Choosing moments to bound the energy of an acyclic C₁₁H₁₃ cation in the Hubbard model

The neutral parent is C₁₁H₁₃, with the SMILES [CH2]C(=C)C=CC(=C)C(=C)C=C. Its 11 carbons, numbered in that order, have one π orbital each, and the 10 bonds are 1–2–3, 4–5–6–7, 8–9, 10–11, 2–4, 6–8 and 8–10. The Hamiltonian is H = −t Σ hᵢⱼ + U Σ nᵢ↑nᵢ↓, where hᵢⱼ = Σσ (c†ᵢσ cⱼσ + h.c.) hops along a bond. Here t = 1 and U = 1, so energies are in units of t.

E₀ is the lowest energy of this finite lattice model with 10 π electrons. Which of 11 families of constraints raise a lower bound on it most cheaply?

Bounds are rounded outwards (lower ones down, upper ones up). Unless stated otherwise, gaps and percentages come from the printed numbers.

The Hückel levels are ±2.136, ±1.802, ±1.247, ±0.662, ±0.445 and 0, so 10 free electrons close a shell below a gap of 0.445, at a total of −12.58. With the interaction, the best determinant found gives E₀ ≤ −10.2200, and a Lanczos vector of spin 0 over 213,444 determinants gives E₀ ≤ −10.4583. Their difference, 0.2383, serves as the correlation energy.

A ground state makes the matrix ⟨A†B⟩ positive semidefinite for A, B in any list of operators, and has ⟨A†(Σnᵢ − 10)⟩ = 0, so the least ⟨H⟩ under these conditions is a lower bound. The first list has 1, cᵢσ, nᵢ, nᵢ↑nᵢ↓, cᵢ↑cᵢ↓, the spins Sᵢ and their adjoints. Averaging over spin rotations and the symmetry (1↔3) leaves 341 unknown moments, and the bound is −12.5838, which up to rounding is no better than dropping the interaction. No state has the optimal moments found. They make atom 8 empty, single and double with probabilities p₀ = 0.000, p₁ = 1.000 and p₂ = 0.000, for which Cauchy–Schwarz limits √(⟨h₆₈⟩² + ⟨h₈₉⟩² + ⟨h₈,₁₀⟩²) to √(8p₁)(√p₀ + √p₂) = 0.00, yet they have √(0.741² + 1.656² + 0.828²) = 1.99.

At atom 2 the equations of motion are
  [c₂↑, H] = −c₁↑ − c₃↑ − c₄↑ + n₂↓c₂↑,
  [n₂↓c₂↑, H] = n₂↓c₂↑ − (n₂↓c₁↑ − S⁻₂c₁↓ + c†₁↓c₂↑c₂↓) − (n₂↓c₃↑ − S⁻₂c₃↓ + c†₃↓c₂↑c₂↓) − (n₂↓c₄↑ − S⁻₂c₄↓ + c†₄↓c₂↑c₂↓).
They suggest some of these 11 candidates, each taken together with adjoints, spin-rotated images and i ↔ j:
- Hubbard operators: nᵢ↓cᵢ↑ on the 11 atoms
- hops: Σσ c†ᵢσ cⱼσ on the 10 bonds
- spin-flip hops: c†ᵢ↑cⱼ↓ on the 10 bonds
- spin-dressed electrons: Sᶻᵢcⱼ↑ + S⁻ᵢcⱼ↓ on the 10 bonds
- charge-dressed electrons: nᵢcⱼ↑ on the 10 bonds
- pair-dressed holes: c†ⱼ↓cᵢ↑cᵢ↓ on the 10 bonds
- spin twists: Sᵢ×Sⱼ on the 10 bonds
- assisted hops: Σσ (nᵢ,−σ − ½)c†ᵢσ cⱼσ on the 10 bonds
- distant spin dressings: Sᶻᵢcₖ↑ + S⁻ᵢcₖ↓ on the 12 pairs i, k two bonds apart
- two-site density matrices: ρ ⪰ 0 on the 10 bonds
- three-site density matrices: ρ ⪰ 0 on the 12 connected triples

Each round tries every candidate left. The table gives the share of the remaining gap that it closes, and in brackets the moments that it adds. Of those that close at least 2% and a third of the round's largest share, the best per added moment is kept. A row ends when its family is kept. We stop after six rounds. Figures for sets whose bounds aren't printed use unrounded values.

candidate | round 1 | round 2 | round 3 | round 4 | round 5 | round 6
Hubbard operators | 89% (137) | 82% (110)
hops | 42% (238) | 14% (220) | 0% (220) | 0.1% (220) | 1% (199) | 3% (156)
spin-flip hops | 16% (165) | 13% (147) | 8% (147) | 5% (126) | 1% (106) | 1% (84)
spin-dressed electrons | 0% (310) | 60% (283) | 70% (429)
charge-dressed electrons | 56% (310) | 32% (283) | 24% (429) | 19% (647) | 13% (879) | 20% (773)
pair-dressed holes | 64% (291) | 37% (273) | 19% (419) | 31% (637) | 24% (869) | 39% (752)
spin twists | 0% (37) | 4% (37) | 3% (37) | 1% (37) | 0.2% (37) | 0.2% (26)
assisted hops | 46% (645) | 16% (618) | 0% (607) | <0.1% (607) | 0.2% (607) | 0.2% (416)
distant spin dressings | 0% (394) | 2% (394) | 46% (518) | 50% (798)
two-site density matrices | 45% (27)
three-site density matrices | 71% (781) | 47% (754) | 35% (722) | 27% (605) | 18% (563)

round | added | moments | largest block | seconds for the kept set | E₀ ≥ | gap/correlation energy
1 | two-site density matrices | 368 | 20 | 0.4 | −11.6248 | 490%
2 | Hubbard operators | 478 | 20 | 0.4 | −10.6707 | 89%
3 | spin-dressed electrons | 907 | 38 | 1.0 | −10.5218 | 27%
4 | distant spin dressings | 1705 | 59 | 4.7 | −10.4899 | 13%
5 | three-site density matrices | 2268 | 59 | 9.7 | −10.4841 | 11%
6 | pair-dressed holes | 3020 | 77 | 19 | −10.4741 | 6.6%

The spin-dressed electrons work together with the two-site density matrices: they raise the bound by under 0.001 in round 1, but by 0.697 in round 2. Once the Hubbard operators are in, the gain from spin-dressed electrons falls from 0.697 to 0.1489. Leaving one family out of the final set multiplies its gap by 1.00 (two-site density matrices), 4.5 (Hubbard operators), 3.9 (spin-dressed electrons), 1.94 (distant spin dressings), 1.51 (three-site density matrices) and 1.63 (pair-dressed holes).

Here are some uncertified moments of the optima found, beside the symmetry-averaged trial state's. Spin correlations are left out where the energy needn't fix them yet.

moment | round 1 | round 2 | round 6 | trial state
⟨n₁⟩ | 0.552 | 0.783 | 0.578 | 0.563
⟨n₂⟩ | 0.917 | 0.918 | 0.926 | 0.926
⟨n₄⟩ | 1.007 | 0.945 | 1.000 | 1.005
⟨n₅⟩ | 0.991 | 0.930 | 0.965 | 0.968
⟨n₆⟩ | 0.995 | 0.951 | 0.994 | 0.998
⟨n₁↑n₁↓⟩ | 0.014 | 0.049 | 0.044 | 0.043
⟨n₂↑n₂↓⟩ | 0.092 | 0.184 | 0.191 | 0.191
⟨n₄↑n₄↓⟩ | 0.084 | 0.142 | 0.203 | 0.209
⟨n₅↑n₅↓⟩ | 0.076 | 0.156 | 0.191 | 0.194
⟨n₆↑n₆↓⟩ | 0.078 | 0.185 | 0.212 | 0.215
⟨h₁₂⟩ | 1.209 | 1.244 | 1.255 | 1.260
⟨h₂₄⟩ | 1.009 | 0.867 | 0.823 | 0.813
⟨h₄₅⟩ | 1.469 | 1.508 | 1.601 | 1.617
⟨h₅₆⟩ | 1.081 | 0.940 | 0.877 | 0.861
⟨h₆₇⟩ | 1.440 | 1.457 | 1.565 | 1.591
⟨S₁·S₂⟩ | – | – | −0.169 | −0.170
⟨S₂·S₄⟩ | – | – | −0.076 | −0.073
⟨S₄·S₅⟩ | – | – | −0.311 | −0.314
⟨S₅·S₆⟩ | – | – | −0.090 | −0.085

The mean occupations per one-electron orbital, each rounded on its own, are:

level | round 1 | round 2 | round 6 | trial state
−2.136 | 1.990 | 1.993 | 1.988 | 1.989
−1.802 | 1.993 | 1.985 | 1.983 | 1.982
−1.247 | 1.989 | 1.977 | 1.979 | 1.977
−0.662 | 1.985 | 1.877 | 1.960 | 1.958
−0.445 | 1.979 | 1.553 | 1.891 | 1.943
0.000 | 0.000 | 0.482 | 0.071 | 0.032
0.445 | 0.013 | 0.060 | 0.054 | 0.047
0.662 | 0.011 | 0.043 | 0.036 | 0.034
1.247 | 0.014 | 0.018 | 0.019 | 0.018
1.802 | 0.015 | 0.009 | 0.011 | 0.010
2.136 | 0.010 | 0.002 | 0.010 | 0.011

With the multipliers checked in interval arithmetic, the families kept give −10.4741 ≤ E₀ ≤ −10.4583. For other values of U, here is the bracket with the first list and Hubbard operators, and the share of it that one more family closes.

U | 2 | 4 | 8 | 16
E₀ ≤ | −8.806 | −6.716 | −4.787 | −3.518
E₀ ≥ | −9.515 | −7.976 | −6.465 | −5.359
hops | 0% | 0% | 0% | 0%
spin-flip hops | 0% | 0% | 0% | 0%
spin-dressed electrons | 54% | 50% | 52% | 54%
charge-dressed electrons | 17% | 16% | 23% | 39%
pair-dressed holes | 9% | 7% | 5% | 3%
spin twists | 0% | 0% | 0% | 0%
assisted hops | 2% | 6% | 24% | 54%
distant spin dressings | 39% | 34% | 32% | 30%
two-site density matrices | 7% | 12% | 32% | 59%
three-site density matrices | 39% | 46% | 61% | 77%